An exciton in a polarizable monolayer in a magnetic field

The Rytova–Keldysh attraction with screening length r₀ = 2 is v = ∫₀^∞ e^(−t) dt/√(r² + 4t²). In excitonic units the relative motion in the continuum plane has H = −½∇² + V, with V = −v + 0.125r² for equal masses and zero pseudomomentum in a field B = 1. Enclose E, the second level with angular momentum m = 2.

Bounds are rounded outwards (lower ones down, upper ones up), and coefficients so as to lower each tangent and raise the parabola. Gaps and percentages come from the printed numbers.

On radial functions, with measure r dr, H = −½(d²/dr² + (1/r)d/dr) + 2/r² + V. Near 0, v ≈ 0.5 ln(2.246/r) + 0.25r, and far out v ≈ 1/r − 4/r³. Since V ≥ −1/r, the Coulomb level with one node, n = 7/2, gives E ≥ −1²/(2·3.5²) = −2/49. V is convex in 1/r, so it lies above its tangent at r = 2.6, 2.461 − 5.01/r. Hence E ≥ 2.461 − 5.01²/(2·3.5²) ≥ 1.436. V is concave in r², so it lies below the parabola −0.369 + 0.1354r² that touches at r = 3.2. Its frequency is ω = √0.2708, so E ≤ −0.369 + 5ω ≤ 2.233.

Some values, each from the unrounded v:
r | r·v | V | tangent | parabola
0.09 | 0.147 | −1.63 | −53.2 | −0.368
0.3 | 0.322 | −1.06 | −14.2 | −0.357
0.7 | 0.506 | −0.661 | −4.70 | −0.303
1 | 0.592 | −0.467 | −2.55 | −0.234
2 | 0.755 | 0.123 | −0.0440 | 0.173
3 | 0.835 | 0.847 | 0.791 | 0.850
4 | 0.881 | 1.78 | 1.21 | 1.80
7 | 0.945 | 5.99 | 1.75 | 6.27
10 | 0.968 | 12.4 | 1.96 | 13.2

Temple's E ≥ ⟨H⟩ − variance/(ρ − ⟨H⟩) needs a floor ρ under all but two levels of m = 2. The tangent at r = 2.9, with n = 9/2, gives 3.091 − 6.745²/(2·4.5²) ≥ 1.967, which is below E. Counting nodes in a staircase below V gives ρ = 3.15.

Lehmann's and Ritz's bounds from r² (1 + αr)exp(−αr), with a geometric sequence of α chosen afresh in each row. The moments (uncertified) are Ritz's, and the variance is that of the mixture with the highest Temple bound. Gaps are relative to the last ⟨v⟩.
functions | first α | ratio | ⟨r⟩ | ⟨v⟩ | variance | lower | upper | gap/⟨v⟩ | seconds, given the α
2 | 1.4 | 1.3 | 3.22 | 0.322 | 0.66 | 1.51 | 2.45 | 2.9 | 0.008
3 | 1.7 | 1.2 | 3.10 | 0.318 | 0.23 | 2.01 | 2.28 | 0.83 | 0.01
4 | 2 | 1.2 | 2.87 | 0.331 | 0.11 | 2.10 | 2.21 | 0.34 | 0.01
6 | 2 | 1.2 | 2.88 | 0.329 | 0.064 | 2.140 | 2.199 | 0.18 | 0.01
9 | 1 | 1.2 | 2.87 | 0.327 | 0.016 | 2.1704 | 2.1774 | 0.021 | 0.02
13 | 1 | 1.2 | 2.87 | 0.327 | 0.0012 | 2.17533 | 2.17591 | 0.0018 | 0.03
18 | 0.7 | 1.2 | 2.87 | 0.327 | 1.5e-4 | 2.17575 | 2.17586 | 3.4e-4 | 0.04

So 2.17575 ≤ E ≤ 2.17586. Half of the variance comes from r < 4.3 with two functions, and from r < 3.7 with 18. Relative to ⟨v⟩, the earlier lower bounds fall short of the best upper one by 678% (Coulomb) and 226% (tangent).

Some low levels:
m, level | tangent | parabola | lower | upper
0, 1 | −0.4066 | −0.003 | −0.12721 | −0.12720
1, 1 | 0.3164 | 0.6139 | 0.56376 | 0.56377
0, 2 | 0.3164 | 1.1703 | 1.04808 | 1.04814
2, 1 | 0.893 | 1.1703 | 1.14058 | 1.14062
1, 2 | 0.893 | 1.707 | 1.62761 | 1.62779
0, 3 | 0.893 | 2.233 | 2.11324 | 2.11424
So 2p lies at least 0.484 below 2s.